14 s and d bosons between the U(5), O(6) and SU(3) limits: the lowest L = 2 level

In the interacting boson model of a nucleus, 14 bosons occupy one s and five d states. With n_d the number of d bosons, d̃_m = (−1)^m d_(−m) and T_k = [d† × d̃] coupled to rank k,
H = 11 n_d − Q·Q + 2 T₄·T₄, Q = d†s + s†d̃ − 0.4 (√7/2) T₂,
in units of the quadrupole strength. Bound E, the lowest energy with angular momentum L = 2.

After allowing for any numerical error, bounds are rounded outwards (lower ones down, upper ones up), and gaps come from the printed numbers. In the pair matrices, diagonal elements are rounded down, and the others away from zero.

Q = 0.6 Q′ + 0.4 Q″ mixes generators of O(6) and SU(3), so Q·Q = 0.6 Q′·Q′ + 0.4 Q″·Q″ − 0.42 T₂·T₂. In the labels σ of O(6) and τ of O(5), Q′·Q′ = σ(σ + 4) − τ(τ + 3), while Q″·Q″ = C/2 − 3L(L + 1)/8 with the SU(3) Casimir C = λ² + μ² + λμ + 3λ + 3μ, and T₂·T₂ = [4n_d(n_d + 5) − 4τ(τ + 3) + L(L + 1)]/14. Also T₄·T₄ = 18n_d(n_d + 5)/35 − [3τ(τ + 3) + L(L + 1)]/14. So at L = 2, H = f − 0.6 σ(σ + 4) − 0.2 C, with f = (586/35) n_d + (201/175) n_d² + (9/175) τ(τ + 3) + 39/175, and E is at least the sum of the parts' minima. This L allows τ = 1, 2, 4, 5, 7, … with n_d = τ, τ + 2, …, and f is least at n_d = 1, τ = 1. With σ ≤ 14 and C ≤ 28·31 (at λ = 28, μ = 0), E ≥ 18.32 − 151.2 − 173.6 ≥ −306.48. The first two parts both conserve τ, and together are tridiagonal in n_d, since σ(σ + 4) = 14·18 − P†P with P = d̃·d̃ − s². At τ = 1 the diagonal is (−39.28, −2766/175, 926/35, 15314/175, 29286/175, 46546/175, 67094/175) and the off-diagonal −0.6·(√2184, √3960, √4752, √4368, √3000, √1224), with no eigenvalue below −64.70. Next, τ = 2 has none below −54.73, τ = 4 none below −24.92 and τ = 5 none below −5.09, nor do the remaining τ. So E ≥ −64.70 − 173.6 ≥ −238.30.

H is also a sum over 91 pairs, once one-body terms are shared among 13 partners. On the pair states (s², d²) of spin 0, (sd, d²) of spin 2 and d² of spin 4, the pair Hamiltonian, rounded so that its lowest eigenvalues can only fall, is [−0.7693, −4.4722; −4.4722, 8.6892], [−1.36, 1.4967; 1.4967, 4.2263] and 1.9463, with lowest eigenvalues ≥ −2.549, −1.7358 and 1.9463. So E ≥ 91·(−2.549) ≥ −231.96. Fixing ⟨L·L⟩ = 6 gives −183.34. That optimum is no state, since its unrounded moments give ⟨|d†s − s†d̃|²⟩ ≈ −134 and ⟨T₃·T₃⟩ ≈ −13.

Squares of one-body operators can't be negative, so they can be subtracted from H first, as can any multiple of L·L − 6, which vanishes in this sector. The best choice, rounded, is 0.72 T₃·T₃ + 0.403 (L·L − 6). The pair matrices become [−0.7427, −4.4722; −4.4722, 15.0407], [−1.597, 1.4967; 1.4967, 4.9918] and −1.9222, with lowest eigenvalues ≥ −1.9219, −1.9211 and −1.9222. So E ≥ 91·(−1.9222) ≥ −174.93. Unrounded, the bound is −174.86. Reoptimized, it falls to −175.59 without T₃·T₃, while any other one kind can be left out to these digits.

The lowest L = 2 states of the three symmetry limits, and diagonalization (564 states), give upper bounds. The relaxations' moments are uncertified.
source | bound on E | ⟨n_d⟩ | ⟨n_d²⟩ | ⟨Q·Q⟩ | ⟨T₄·T₄⟩
U(5) vibrator | ≤ −77.67 | 1.00 | 1.00 | 92.28 | 1.80
O(6) γ-soft rotor | ≤ −112.70 | 6.20 | 42.23 | 253.66 | 36.37
SU(3) rotor | ≤ −61.28 | 9.02 | 84.75 | 284.93 | 62.19
diagonalization | ≤ −170.84 | 4.35 | 22.15 | 259.35 | 20.30
with squares (30 ms) | ≥ −174.86 | 4.07 | 21.56 | 261.32 | 20.86
pairs and L·L (20 ms) | ≥ −183.34 | 2.24 | 31.43 | 261.30 | 26.64
So −174.86 ≤ E ≤ −170.84, with the lower bound from the unrounded squares, which aren't printed. Relative to the quadrupole energy 259.35, the gaps are 52% for the separate Casimirs, 26% for the tridiagonal bound, 4.8% for pairs with ⟨L·L⟩ fixed and 1.6% with squares.

Two lower bounds and the upper bound, for even L up to 8:
L | tridiagonal | with squares | E ≤
0 | −245.19 | −177.27 | −173.95
2 | −238.30 | −174.86 | −170.84
4 | −227.81 | −169.19 | −163.95
6 | −213.73 | −159.90 | −153.54
8 | −196.07 | −146.82 | −139.77
E(2) − E(0) lies between −0.91 and 6.43, so these bounds don't order the two.